The 4pπ level of an electron and the charges 5 and −2 at R = 12 bohr

An electron in ℝ³ has H = −½Δ − 5/r_A + 2/r_B in atomic units, with A and B fixed 12 apart. In ξ = (r_A+r_B)/12 and η = (r_B−r_A)/12, 4pπ has axial angular momentum m = 1, 2 nodes in ξ and no node in η. We enclose the 4pπ eigenvalue E.

Bounds are rounded outwards (lower ones down, upper ones up). Gaps and percentages come from the printed numbers, unless stated otherwise.

At R = 0 the level is the 4p state of charge 3, at −9/32. At large R, 4pπ becomes A's n = 4 parabolic state with n₁ = 2, n₂ = 0, at −25/32. The multipole series −25/32 + 2/R − 24/(5R²) + 144/(25R³) estimates −0.64458, without proof.

With E = −(1/72)p², 2r_Ar_B(H−E) splits into
X = −∂(ξ²−1)∂ + 1/(ξ²−1) + p²(ξ²−1) − 36ξ on ξ > 1 and Y = −∂(1−η²)∂ + 1/(1−η²) + p²(1−η²) − 84η on |η| < 1.
Let α be X's third eigenvalue, and β Y's lowest. Both grow with p, and they cancel at the p of 4pπ. So any p and λ with α ≥ λ ≥ −β prove E ≥ −(1/72)p², and the reverse inequalities prove the reverse.

For a lower bound take p = 6.9 and λ = 48.5, and put ν = 36/2p = 60/23 and x = 13.8(ξ−1). Expand in Laguerre functions, f = √x e^(−x/2) Σ cₖLₖ⁽¹⁾(x), whose squared norms go as the binomials C(k+1,1). X is the diagonal 27.6(k+1) − ν(ν−1) − 36, plus D†D with D = x d/dx + x/2 − 37/23, minus 6.9/(x+27.6). D†D is a sum of squares that link neighbouring k. The last term is −1/4 plus more squares, since f²x/(x+27.6) is the minimum of (f−d)² + xd²/27.6 over a second series d with coefficients dₖ. Dropping the squares that reach k ≥ 4 can only lower X − 48.5. It leaves a diagonal tail ≥ 49.0 and this form, exact in the proof and rounded here:
−61.35c₀² − 67.49c₁² − 18.44c₂² + 85.81c₃² + (1.109c₀ + 2c₁)² + 2(0.1087c₁ + 3c₂)² + 3(−0.8913c₂ + 4c₃)² + 0.25(c₀ − d₀)² + 0.5(c₁ − d₁)² + 0.75(c₂ − d₂)² + (c₃ − d₃)² + 0.01812(d₀ − d₁)² + 0.05435(d₁ − d₂)² + 0.1087(d₂ − d₃)².
Gaussian elimination, here and below on the exact form, gives the pivots 0.268 (d₀), −60.1 (c₀), 0.571 (d₁), −63.3 (c₁), 0.908 (d₂), 2.08 (c₂), 1.09 (d₃), 77.9 (c₃). Each negative one counts an eigenvalue under λ, and with 2 negative pivots, α ≥ 48.5.

On series Σ (2l+1)uₗPₗ⁽¹⁾(η) of associated Legendre functions, Y + 48.5 has the form Σ C(l+1,2)[(2l+1)(l²+l−35.5)uₗ² + 84(l+2)(uₗ−uₗ₊₁)² + 47.61(l+2)(l+3)(uₗ−uₗ₊₂)²/(2l+3)]. Dropping the squares that reach l ≥ 9 leaves a tail ≥ 54.5 and this symmetric 8×8 band matrix:
l | diagonal | to l+1 | to l+2 | pivot
1 | 265.8 | −252 | −114.3 | 266
2 | 1226 | −1008 | −408.1 | 987
3 | 3607 | −2520 | −952.2 | 2295
4 | 8391 | −5040 | −1818 | 4349
5 | 16981 | −8820 | −3076 | 7525
6 | 31323 | −14112 | −4799 | 13160
7 | 46966 | −21168 | – | 18880
8 | 48305 | – | – | 4970
With no negative pivot, β ≥ −48.5 and E ≥ −(1/72)(6.9)² ≥ −0.662.

For an upper bound keep every square, but set the coefficients with k ≥ 4 or l ≥ 9 to zero, which can only raise α and β. At p = 6.8, λ = 47.55 and ν = 45/17, X − 47.55 gives
−60.96c₀² − 67.52c₁² − 19.68c₂² + 82.56c₃² + (1.147c₀ + 2c₁)² + 2(0.1471c₁ + 3c₂)² + 3(−0.8529c₂ + 4c₃)² + 4(−1.853c₃)² + 0.25(c₀ − d₀)² + 0.5(c₁ − d₁)² + 0.75(c₂ − d₂)² + (c₃ − d₃)² + 0.01838(d₀ − d₁)² + 0.05515(d₁ − d₂)² + 0.1103(d₂ − d₃)² + 0.1838d₃²,
with pivots 0.268 (d₀), −59.6 (c₀), 0.572 (d₁), −63.3 (c₁), 0.910 (d₂), 0.646 (c₂), 1.27 (d₃), −21.5 (c₃), so α < 47.55. Y + 47.55 gives Σ C(l+1,2)[(2l+1)(l²+l−36.45)uₗ² + 84(l+2)(uₗ−uₗ₊₁)² + 46.24(l+2)(l+3)(uₗ−uₗ₊₂)²/(2l+3)], which is about −71068 at (u₁, u₂, u₃, u₄, u₅, u₆, u₇, u₈) = (200, 158, 111, 70, 39, 19, 9, 3). So β < −47.55 and E < −0.642.

Keeping N Laguerre and L Legendre terms, and tuning p, gives these bounds on E. The spreads are the distances between the two bounds on α, and on β, at the true p.
N | L | α spread | β spread | lower | upper | gap/(−E) | time
0 | 0 | – | – | −1.39 | none | – | 7 ms
4 | 2 | 0.03 | 77 | −1.15 | −0.32 | 129% | 10 ms
4 | 4 | 0.03 | 32 | −0.962 | −0.543 | 65% | 10 ms
4 | 6 | 0.03 | 10 | −0.753 | −0.626 | 20% | 10 ms
4 | 8 | 0.03 | 0.9 | −0.655 | −0.643 | 1.9% | 10 ms
4 | 10 | 0.03 | 0.03 | −0.64527 | −0.64459 | 0.11% | 10 ms
5 | 12 | 0.0008 | 0.0006 | −0.644728 | −0.644711 | 0.0026% | 10 ms
6 | 14 | 3×10⁻⁵ | 6×10⁻⁶ | −0.64471460 | −0.64471421 | 6.0×10⁻⁵% | 10 ms
8 | 16 | 5×10⁻⁸ | 3×10⁻⁸ | −0.64471429261 | −0.64471429168 | 1.4×10⁻⁷% | 10 ms
The first row, with no squares, solves 12p + 18/p − 324/p² = 118.25. With long cuts but one whole group of squares omitted, the bound is −0.802 without p²(1−η²) (24% too low), −0.769 without 84(1−η) (19% too low), −0.723 without D†D (12% too low) and −0.64514 without the differences of the dₖ (0.066% too low). The estimate −0.64458 was 0.021% too high.

Uncertified, the eigenfunctions of X and Y for 4pπ have ⟨ξ⟩ = 1.394, ⟨ξ²⟩ = 2.035, ⟨η⟩ = 0.889 and ⟨η²⟩ = 0.796. So ⟨1/r_A⟩ = (1/6)(1.394 + 0.889)/(2.035 − 0.796) = 0.307, ⟨1/r_B⟩ = (1/6)(1.394 − 0.889)/(2.035 − 0.796) = 0.0679. Their unrounded values give ⟨−½Δ⟩ = 0.754 and, by the virial theorem, dE/dR = −0.0091.

Stretching the pair in 4pπ, cuts that reach a gap of 0.01% before rounding give:
R | p | N | L | E
6 | 3.2 | 6 | 9 | [−0.55556, −0.55554]
12 | 6.8 | 5 | 11 | [−0.64477, −0.64470]
20 | 12 | 5 | 14 | [−0.69260, −0.69255]
30 | 18 | 4 | 17 | [−0.71978, −0.71970]
50 | 30 | 4 | 22 | [−0.74316, −0.74311]
100 | 62 | 4 | 30 | [−0.76177, −0.76171]